Model of an ion on sidebands of two modes: bounds on ⟨a†a⟩

A doublet (σz = ±1, σ₊ = σ₋† = |↑⟩⟨↓|) couples to untruncated oscillators a and b. In units of a's quantum,
H = a†a + b†b + 0.5σz + 0.6(a²σ₊ + a†²σ₋) + 0.6(b†σ₊ + bσ₋).
Enclose ⟨a†a⟩ in the lowest of the states that H connects to |0,0,↑⟩ (no quanta in a, none in b).

Bounds are rounded outwards (lower ones down, upper ones up), and pivots are rounded down. Widths come from the printed numbers.

bσ₋ annihilates |0,0,↑⟩, and a†²σ₋ and b†σ₊ alternately generate |0,0,↑⟩, |2,0,↓⟩, |2,1,↑⟩, |4,1,↓⟩, |4,2,↑⟩, …. In this chain d(n) = ⟨n|H|n⟩ and β(n) = ⟨n−1|H|n⟩², counting sites from 0.
|2j,j,↑⟩: d(2j) = 2j + j + 0.5 = 3j + 0.5, β(2j) = 0.36j.
|2j+2,j,↓⟩: d(2j+1) = (2j+2) + j − 0.5 = 3j + 1.5, β(2j+1) = 0.36(2j+2)(2j+1).
Thus d = 0.5, 1.5, 3.5, 4.5, 6.5, 7.5, 9.5, 10.5, … and β = 0, 0.72, 0.36, 4.32, 0.72, 10.8, 1.08, 20.16, ….

The lowest state is a trial state for H + εa†a, whose lowest level therefore obeys E(ε) ≤ E(0) + ε⟨a†a⟩. So E(0) is needed from above, and E(±ε) from below. The state ψ = (200, −123, 29, −14, 2) has Σψ² = 56170 and Σdψ² = 20000 + 22693.5 + 2943.5 + 882 + 26 = 46545, and the links subtract 2(24600√0.72 + 3567√0.36 + 406√4.32 + 28√0.72) ≥ 47763.2, so ⟨H⟩ ≤ (46545 − 47763.2)/56170 ≤ −0.0216. Its own value of a†a, (30258 + 1682 + 784 + 16)/56170 ≈ 0.583, is no bound.

For ε = 0.05, d(2j) = 3.1j + 0.5 and d(2j+1) = 3.1j + 1.6. For any weight q > 0, a link can lower the energy by at most qψ(n)² + (β/q)ψ(n−1)², by a completed square. So H ≥ diag R, with R(n) = d(n) − q(n) − β(n+1)/q(n+1) and q(0) = 0. The weights q(2j) = j and q(2j+1) = 2j+2 give
R(2j) = 3.1j + 0.5 − j − 0.36(2j+1) = 1.38j + 0.14,
R(2j+1) = 3.1j + 1.6 − (2j+2) − 0.36 = 1.1j − 0.76.
Beyond site 4, R(n) ≥ R(5) = 1.44 ≥ x = 0.006, so there the pivots of H − x, eliminated inwards by p(n) = d(n) − x − β(n+1)/p(n+1), are at least q(n). From q(5) = 6, rounding down:
p(4): 6.694 − 10.8/6 → 4.894
p(3): 4.694 − 0.72/4.894 → 4.5468
p(2): 3.594 − 4.32/4.5468 → 2.6438
p(1): 1.594 − 0.36/2.6438 → 1.4578
p(0): 0.494 − 0.72/1.4578 → 0.0001
All are positive, so E(0.05) ≥ 0.006.

For ε = −0.05, d(2j) = 2.9j + 0.5 and d(2j+1) = 2.9j + 1.4. The same q gives R(2j) = 1.18j + 0.14 and R(2j+1) = 0.9j − 0.96. Beyond site 4, R(n) ≥ R(5) = 0.84 ≥ x = −0.0524, and from q(5) = 6:
p(4): 6.3524 − 10.8/6 → 4.5524
p(3): 4.3524 − 0.72/4.5524 → 4.1942
p(2): 3.4524 − 4.32/4.1942 → 2.4224
p(1): 1.4524 − 0.36/2.4224 → 1.3037
p(0): 0.5524 − 0.72/1.3037 → 0.0001
So E(−0.05) ≥ −0.0524.

Hence ⟨a†a⟩ ≥ (0.006 + 0.0216)/0.05 = 0.552 and ⟨a†a⟩ ≤ (−0.0216 + 0.0524)/0.05 = 0.616. With more digits in the energies, and ⟨a†a⟩ ≈ 0.583 as the scale:
last site kept | ε | lower | upper | width/⟨a†a⟩
2 | ±0.1 | 0.40 | 2.49 | 3.6
2 | ±0.01 | −0.65 | 1.80 | 4.2
2 | ±0.001 | −11.6 | 12.8 | 42
4 | ±0.1 | 0.53 | 0.64 | 0.19
4 | ±0.01 | 0.563 | 0.603 | 0.069
4 | ±0.001 | 0.44 | 0.73 | 0.50
9 | ±0.1 | 0.53 | 0.64 | 0.19
9 | ±0.01 | 0.577 | 0.588 | 0.019
9 | ±0.001 | 0.5823 | 0.5834 | 0.0019

The curvature −E″(0) ≈ 1.0 adds about 1.0|ε| to the width at small ε, while errors in the energies are divided by |ε|. From the row with last site 9 and ε = ±0.001, 0.5823 ≤ ⟨a†a⟩ ≤ 0.5834.